Exact dimer ground states of a spin-3/2 chain with one dimer per cell

Each cell n ∈ ℤ has spins aₙ and bₙ of length 3/2 (ħ = 1), in that order. With Tₙ = aₙ + bₙ,

H = D + λV, D = Σₙ 0.5 Tₙ², V = Σₙ [aₙ·Tₙ₊₁ − bₙ·Tₙ₊₁ + aₙ₊₁·Tₙ].

Singlets on these dimers have energy 0. Bracket the range −λ₋ ≤ λ ≤ λ₊ in which no state is lower.

Bounds are rounded outwards (lower ones down, upper ones up), but values after ≈ are rounded to the nearest. Percentages come from the printed bounds.

If C is a spin, or a sum of spins, outside a dimer of total spin T, and has length at most ℓ, then −r T²/2 ≤ C·T ≤ ℓ T²/2, with r = 1 for ℓ = ½ and ℓ + 1 otherwise, the triplet being the worst case. H ≥ 0 as long as each dimer's term in D pays for its terms in λV.

For λ > 0, the terms of V, grouped by dimer, obey (aₙ₋₁ + aₙ₊₁)·Tₙ − bₙ₋₁·Tₙ ≥ −(4 + 3/2) Tₙ²/2, so λ₊ ≥ 2/11. H is also the sum of the translates of

(1/6) T₁² + (1/3) T₂² + λ[a₁·T₂ − b₁·T₂ + a₂·T₁],

which on a₁…b₂ first turns negative at |λ| = 0.1866 for total spin 1, 0.2605 for 2, 0.3689 for 3 and 0.6265 for 4 (and no sooner for any other), so λ₊ ≥ 0.186.

Any state with ⟨λV⟩ < 0 wins once |λ| > ⟨D⟩/|⟨V⟩|. Trial states that gained little or nothing are left out. As a product state that repeats every two cells, couple b₁ + a₂ (spin 3) with a₁ to total spin 3/2, pointing up, so that, for example, ⟨a₁·b₁⟩ = −3, ⟨bᶻ₁⟩ = 6/5 and ⟨aᶻ₁⟩ = −9/10; point b₂ up. Per cell this has ⟨D⟩ = 63/20 and ⟨V⟩ = −1167/200, so λ₊ ≤ 210/389 ≈ 0.5398. The best state of a finite run, with singlets elsewhere, gives λ₊ ≤ 0.3604 on a₁…b₂ (total spin 1) and 0.2850 on a₁…b₃ (1). Matrix-product states of bond dimension χ give λ₊ ≤ 1.0768/3.8602 ≤ 0.279 (χ = 4), 0.7449/2.9515 ≤ 0.2524 (χ = 8), 0.4347/1.7832 ≤ 0.2438 (χ = 16) and 0.4167/1.7154 ≤ 0.243 (χ = 32). Sharing each term among its copies in a cluster, equally or optimally, gives these lower bounds on λ₊:

best cluster tried of each length | equal shares | optimized | short of 0.243 by | time
a₁…b₂ | 0.180 | 0.186 | 23% | 0.03 s
b₁…b₃ | 0.192 | 0.195 | 20% | 0.08 s
a₁…b₃ | 0.1899 | 0.218 | 10% | 0.7 s

So 0.218 ≤ λ₊ ≤ 0.243. The lower bound comes from the row a₁…b₃, and the upper from the state with χ = 32, by separate certificates that are not printed.

For λ < 0, the terms of −V, grouped by dimer, obey bₙ₋₁·Tₙ − (aₙ₋₁ + aₙ₊₁)·Tₙ ≥ −(5/2 + 3) Tₙ²/2, so λ₋ ≥ 2/11. H is also the sum of the translates of

(1/6) T₁² + (1/3) T₂² + λ[a₁·T₂ − b₁·T₂ + a₂·T₁],

which on a₁…b₂ first turns negative at |λ| = 0.2104 for total spin 1, 0.2794 for 2, 0.3689 for 3 and 0.5025 for 4 (and no sooner for any other), so λ₋ ≥ 0.21.

As a product state that repeats every two cells, couple a₂ + b₃ (spin 3) with b₂ to total spin 3/2, pointing up, so that, for example, ⟨a₂·b₂⟩ = −3, ⟨aᶻ₂⟩ = 6/5 and ⟨bᶻ₂⟩ = −9/10; point a₁ up. Per cell this has ⟨D⟩ = 63/20 and ⟨V⟩ = 609/100, so λ₋ ≤ 15/29 ≈ 0.5172. Finite runs give λ₋ ≤ 0.4021 on a₁…b₂ (total spin 1) and 0.3142 on a₁…b₃ (1). Matrix-product states give λ₋ ≤ 1.1670/3.9240 ≤ 0.2975 (χ = 4), 0.7411/2.7282 ≤ 0.2717 (χ = 8), 0.4975/1.8794 ≤ 0.2648 (χ = 16) and 0.4927/1.8654 ≤ 0.2642 (χ = 32). Clusters give these lower bounds on λ₋:

best cluster tried of each length | equal shares | optimized | short of 0.2642 by | time
a₁…b₂ | 0.201 | 0.210 | 21% | 0.04 s
b₁…b₃ | 0.209 | 0.2119 | 20% | 0.07 s
a₁…b₃ | 0.209 | 0.241 | 8.8% | 0.7 s

So 0.241 ≤ λ₋ ≤ 0.2642. The lower bound comes from the row a₁…b₃, and the upper from the state with χ = 32, by separate certificates that are not printed.